Proving the ground-state spin of a seven-site cluster with 11 bonds as a site energy varies

The seven sites have one orbital each, and the 11 bonds are 1–2–…–7, 1–5, 1–7, 2–6, 3–6 and 4–7. The Hamiltonian is H = −t Σ hᵢⱼ + U Σ nᵢ↑nᵢ↓ + V Σ (nᵢ − 1)(nⱼ − 1), where hᵢⱼ = Σσ (c†ᵢσ cⱼσ + h.c.) hops along a bond. Here t = −1, U = 8 and V = 2 on the bonds, so energies are in units of |t|.

Let H(λ) be this Hamiltonian with the energy of sites 2 and 3 raised by λ. E(S) is the finite model's lowest energy with four electrons and total spin S. Which spin is lowest at each point of 0.5 ≤ λ ≤ 2?

Lower bounds are rounded down, intervals where the spin is proved are rounded inwards, and those that contain a crossing outwards. Percentages come from the printed intervals.

Values on a grid prove nothing in between, but each E is a minimum of functions linear in λ, and so is concave. It therefore lies above the chord through any two lower bounds, between their points, and below the straight line ⟨H(λ)⟩ of any one trial state, whose slope is that state's occupation of the shifted sites. The lower bounds below come from verified Cholesky factorizations (the numbers of multiplets are 196 for S = 0 and 210 for S = 1; 0.1 s in all), and the lines from the lowest state at each point, rounded upwards.

λ | E(0) ≥ | line above E(0) | E(1) ≥ | line above E(1) | other spins ≥
0.5 | −3.8615 | −4.4057 + 1.0886λ | −3.6689 | −4.0894 + 0.8413λ | −2.2022
1.2 | −3.1637 | −4.2405 + 0.8974λ | −3.1481 | −3.9214 + 0.6446λ | −1.4675
1.3 | −3.0756 | −4.2008 + 0.8657λ | −3.0851 | −3.8858 + 0.6161λ | −1.3630
2 | −2.5549 | −3.7886 + 0.617λ | −2.7198 | −3.589 + 0.4347λ | −0.6866

The lines above E(1) from λ = 1.3 and 2 meet at λ ≈ 1.63616, at a height of −2.8778. The nearest rival chord, under E(0), is at −2.8255 there and clears both ends too, so S = 1 on that whole interval. Between λ = 1.2 and 1.3, the chord under E(1) minus the line −4.2405 + 0.8974λ above E(0) goes from 0.01552 to −0.01122, which gives S = 0 from 1.2 up to 1.258. Between λ = 1.3 and 1.2, the chord under E(0) minus the line −3.8858 + 0.6161λ above E(1) goes from 0.00927 to −0.01722, which gives S = 1 from 1.3 down to 1.2651. The points were chosen one at a time, each near the middle of a long stretch that was still open. Using every interval's chords and the lines from its two ends, they decide this much:

point added | proved | share of the range left open
0.5 and 2 | S = 0 on (0.5, 0.92); S = 1 on (1.63, 2) | 47%
1.2 | S = 0 on (0.5, 1.24); S = 1 on (1.34, 2) | 6.7%
1.3 | S = 0 on (0.5, 1.2588); S = 1 on (1.2651, 2) | 0.42%

The singlet and the triplet cross somewhere in 1.2588 ≤ λ ≤ 1.2651. At λ = 1.3 their lines' slopes are 0.8657 and 0.6161, so raising λ favours the triplet.